Temple and Schur bounds for Mn₄ as a cubane

All 4 sites are Mn³⁺ (s = 2). H = Σ J Sᵢ·Sⱼ over 6 bonds (model values, cm⁻¹):
J = 16 on 1–3
J = 12 on 1–2, 2–4, 3–4
J = 10 on 2–3
J = 8 on 1–4
Bound E(S), the lowest energy of total spin S, and find the ground state's spin.

Bounds are rounded outwards (lower ones down, upper ones up), and the squared elements w and the terms of Schur's sum are rounded up. Errors and differences come from the printed numbers.

With S(…) summing spins, H is H₀ = 8 S₁·S₄ + 10 S₂·S₃ + 12 S(1,4)·S(2,3) plus V = 4 S₁·S₃. If S(1,4) and S(2,3) have spins a and b, H₀ has Kambe's levels ε = −2 a(a+1) − b(b+1) + 6 S(S+1) − 108. Also 4 S₁·S₃ ≥ −4×2×(2 + 1) = −24.

By Weyl, a sector's nth level is at least its nth ε − 24; ρ is this bound for n = 2. Its first Kambe state has ⟨H⟩ = η ≥ E, where each bond of V adds J × projection factors × the dot product of the groups it joins. V's squared elements w to other states follow from 6j symbols, and only nonzero ones are listed. Temple gives E ≥ η − Σw/(ρ − η) if η < ρ. The Schur complement gives E ≥ L if L < ρ and Σ w/(ε − 24 − L) ≤ η − L.

S = 0, 5 multiplets: (a, b) = (4, 4) at ε = −168, (3, 3) at −144, (2, 2) at −126, (1, 1) at −114, …
  η = −168 + 4×(1/2)×(1/2)×(−20) = −188, and ρ = −168.
  To (3, 3) at −144: w = 4²×9/7 < 20.58
  Temple: E ≥ −188 − 20.58/20 ≥ −189.029.
  Schur: L = −188.981 works, as 20.58/20.981 ≤ 0.9809 ≤ 0.981.

S = 1, 12 multiplets: (a, b) = (4, 4) at ε = −156, (4, 3) at −148, (3, 4) at −140, (3, 3) at −132, …
  η = −156 + 4×(1/2)×(1/2)×(−19) = −175, and ρ = −172.
  To (4, 3) at −148: w = 4²×5/16 = 5
  To (3, 4) at −140: w = 4²×5/16 = 5
  To (3, 3) at −132: w = 4²×135/112 < 19.286
  Temple: E ≥ −175 − 29.286/3 ≥ −184.762, worse than Weyl's −180.
  Schur: L = −177.24 works, as 5/5.24 + 5/13.24 + 19.286/21.24 ≤ 0.9542 + 0.37765 + 0.90801 = 2.23986 ≤ 2.24.

Diagonalization certifies −188.65397 ≤ E(0) ≤ −188.65396. Errors from that upper end, relative to η − E ≈ −188 + 188.65396 = 0.65396, with Schur and Ritz keeping the lowest Kambe states exactly:
  Weyl: ≥ −192 (512%)
  Temple: ≥ −189.029 (57%)
  1 state: ≥ −188.981 (50%), ≤ −188 (100%)
  2 states: ≥ −188.665 (1.7%), ≤ −188.630 (3.7%)
  3 states: ≥ −188.65426 (0.046%), ≤ −188.65324 (0.11%)
Second-order perturbation theory, −188 − 20.58/24 ≈ −188.858, is too low by 31% of η − E.

For other spins Weyl gives E(2) ≥ −156 from (4, 4), E(3) ≥ −120 from (4, 4), E(4) ≥ −72 from (4, 4), and no less for the rest. So S = 0 is lowest, by between −177.24 + 188.65396 = 11.41396 and −175 + 188.65397 = 13.65397 cm⁻¹.